An angle-dependent inverse-square term in three dimensions

(a) In polar coordinates in three dimensions, let K = −∇² + r² + V(θ)/r² with V = 2 − 4 cos θ + (1/2) cos²θ (ħ²/2m = 1). Decide whether K is bounded below on states with L_z = 1, and if so enclose its lowest energy E₀ there.
(b) As in (a), with V = 2 − 4 cos θ + cos²θ.
(c) As in (a), with V = 2 − 4 cos θ + 9 cos²θ.

Bounds are rounded outwards (lower ones down, upper ones up). Gaps and percentages come from the rounded numbers as printed.

(a) Let Λ be the lowest level with L_z = 1 of the angular operator H = L² + V. The radial problem has Λ/r², so by Hardy's inequality K is bounded below in this sector if Λ > −1/4, and not if Λ < −1/4. Writing ψ = f(θ) sin θ e^(iϕ) turns H into −Δ + V on f, where Δf = f″ + 3f′ cot θ, with weight sin³θ, and V gains the constant 2. With c = cos θ ∈ [−1, 1] and the constant 2 included, V = c²/2 − 4c + 4.

For real W(θ), integrating ‖f′ + Wf‖² by parts gives H = A†A + U, with A = d/dθ + W and U = V + div W − W², where div W = W′ + 3W cot θ. As A†A ≥ 0, Λ ≥ inf U, and a number lies under U if the difference can be written with no negative term. With W = (bc + a) sin θ, U = b²c⁴ + 2abc³ + (a² − b² + 5b + 1/2)c² + (−2ab + 4a − 4)c − a² − b + 4, and inf U is largest near a = 0.898 and b = −0.180. For W = (9/10 − 11c/60) sin θ,
  div W = −11c²/12 + 18c/5 + 11/60 and W² = −121c⁴/3600 + 33c³/100 − 559c²/720 − 33c/100 + 81/100
  U = 121c⁴/3600 − 33c³/100 + 259c²/720 − 7c/100 + 253/75
  U − 101/30 = (1 − c)[(361/2400)(c − 4/19)² + c²(1051/7200 − 121c/3600)] ≥ 0
so Λ ≥ 101/30 > 3.3666.

Take f = 1 + 9c/10 + 3c²/10, so that f′ = (−3c/5 − 9/10) sin θ. Averaging over the normalized measure, ⟨cⁿ⁺²⟩/⟨cⁿ⟩ = (n + 1)/(n + 5) and odd moments vanish, so ⟨c²⟩ = 1/5, ⟨c⁴⟩ = 3/35 and ⟨c⁶⟩ = 1/21. Then
  norm = ⟨9c⁴/100 + 27c³/50 + 141c²/100 + 9c/5 + 1⟩ = 27/3500 + 141/500 + 1 = 2257/1750
  kinetic = ⟨−9c⁴/25 − 27c³/25 − 9c²/20 + 27c/25 + 81/100⟩ = −27/875 − 9/100 + 81/100 = 603/875
  potential = ⟨9c⁶/200 − 9c⁵/100 − 219c⁴/200 − 129c³/50 − 53c²/50 + 16c/5 + 4⟩ = 3/1400 − 657/7000 − 53/250 + 4 = 12937/3500
and Λ ≤ (603/875 + 12937/3500)/(2257/1750) = 15349/4514 < 3.4004.

So K is bounded below in this sector. Its Friedrichs extension has E₀ = 2(1 + √(Λ + 1/4)), which increases with Λ: E₀ ≥ 2(1 + √(217/60)) = 2 + √3255/15 > 5.8035 and E₀ ≤ 2(1 + √(32955/9028)) < 5.8212.

So 5.8035 ≤ E₀ ≤ 5.8212, a gap of 0.30% of E₀ itself. Numerically (uncertified) E₀ ≈ 5.82048. On the same scale the lower bound misses it by 0.29%, and the upper by 0.012%.

(b) With c = cos θ ∈ [−1, 1] and the constant 2 included, V = c² − 4c + 4.

With W = (bc + a) sin θ, U = b²c⁴ + 2abc³ + (a² − b² + 5b + 1)c² + (−2ab + 4a − 4)c − a² − b + 4, and inf U is largest near a = 0.868 and b = −0.247. For W = (43/50 − 6c/25) sin θ,
  div W = −6c²/5 + 86c/25 + 6/25 and W² = −36c⁴/625 + 258c³/625 − 341c²/500 − 258c/625 + 1849/2500
  U = 36c⁴/625 − 258c³/625 + 241c²/500 − 92c/625 + 8751/2500
  U − 87/25 = (1 − c)[(c − 1/4)²(179/625 − 36c/625) + (1/25)(c + 1/4)²] ≥ 0
so Λ ≥ 87/25 = 3.48.

Take f = 1 + 7c/8 + c²/4, so that f′ = (−c/2 − 7/8) sin θ. Averaging over the normalized measure, ⟨cⁿ⁺²⟩/⟨cⁿ⟩ = (n + 1)/(n + 5) and odd moments vanish, so ⟨c²⟩ = 1/5, ⟨c⁴⟩ = 3/35 and ⟨c⁶⟩ = 1/21. Then
  norm = ⟨c⁴/16 + 7c³/16 + 81c²/64 + 7c/4 + 1⟩ = 3/560 + 81/320 + 1 = 2819/2240
  kinetic = ⟨−c⁴/4 − 7c³/8 − 33c²/64 + 7c/8 + 49/64⟩ = −3/140 − 33/320 + 49/64 = 359/560
  potential = ⟨c⁶/16 + 3c⁵/16 − 15c⁴/64 − 25c³/16 − 15c²/16 + 3c + 4⟩ = 1/336 − 9/448 − 3/16 + 4 = 5101/1344
and Λ ≤ (359/560 + 5101/1344)/(2819/2240) = 29813/8457 < 3.5253.

So K is bounded below in this sector. Its Friedrichs extension has E₀ = 2(1 + √(Λ + 1/4)), which increases with Λ: E₀ ≥ 2(1 + √(373/100)) = 2 + √373/5 > 5.8626 and E₀ ≤ 2(1 + √(127709/33828)) < 5.8860.

So 5.8626 ≤ E₀ ≤ 5.8860, a gap of 0.40% of E₀ itself. Numerically (uncertified) E₀ ≈ 5.88563. On the same scale the lower bound misses it by 0.39%, and the upper by 0.0063%.

(c) With c = cos θ ∈ [−1, 1] and the constant 2 included, V = 9c² − 4c + 4.

With W = (bc + a) sin θ, U = b²c⁴ + 2abc³ + (a² − b² + 5b + 9)c² + (−2ab + 4a − 4)c − a² − b + 4, and inf U is largest near a = 0.601 and b = −1.45. For W = (3/5 − 29c/20) sin θ,
  div W = −29c²/4 + 12c/5 + 29/20 and W² = −841c⁴/400 + 87c³/50 + 697c²/400 − 87c/50 + 9/25
  U = 841c⁴/400 − 87c³/50 + 3c²/400 + 7c/50 + 509/100
  U − 81/16 = (841/400)(c² − 12c/29 − 1/10)² + (17/250)(c − 1/4)² + 89/40000 ≥ 0
so Λ ≥ 81/16 > 5.062.

Take f = 1 + c/2 − c²/2, so that f′ = (c − 1/2) sin θ. Averaging over the normalized measure, ⟨cⁿ⁺²⟩/⟨cⁿ⟩ = (n + 1)/(n + 5) and odd moments vanish, so ⟨c²⟩ = 1/5, ⟨c⁴⟩ = 3/35 and ⟨c⁶⟩ = 1/21. Then
  norm = ⟨c⁴/4 − c³/2 − 3c²/4 + c + 1⟩ = 3/140 − 3/20 + 1 = 61/70
  kinetic = ⟨−c⁴ + c³ + 3c²/4 − c + 1/4⟩ = −3/35 + 3/20 + 1/4 = 11/35
  potential = ⟨9c⁶/4 − 11c⁵/2 − 15c⁴/4 + 10c³ + 2c² + 4⟩ = 3/28 − 9/28 + 2/5 + 4 = 293/70
and Λ ≤ (11/35 + 293/70)/(61/70) = 315/61 < 5.164.

So K is bounded below in this sector. Its Friedrichs extension has E₀ = 2(1 + √(Λ + 1/4)), which increases with Λ: E₀ ≥ 2(1 + √(85/16)) = 2 + √85/2 > 6.609 and E₀ ≤ 2(1 + √(1321/244)) = 2 + √80581/61 < 6.654.

So 6.609 ≤ E₀ ≤ 6.654, a gap of 0.68% of E₀ itself. Numerically (uncertified) E₀ ≈ 6.6423. On the same scale the lower bound misses it by 0.50%, and the upper by 0.18%.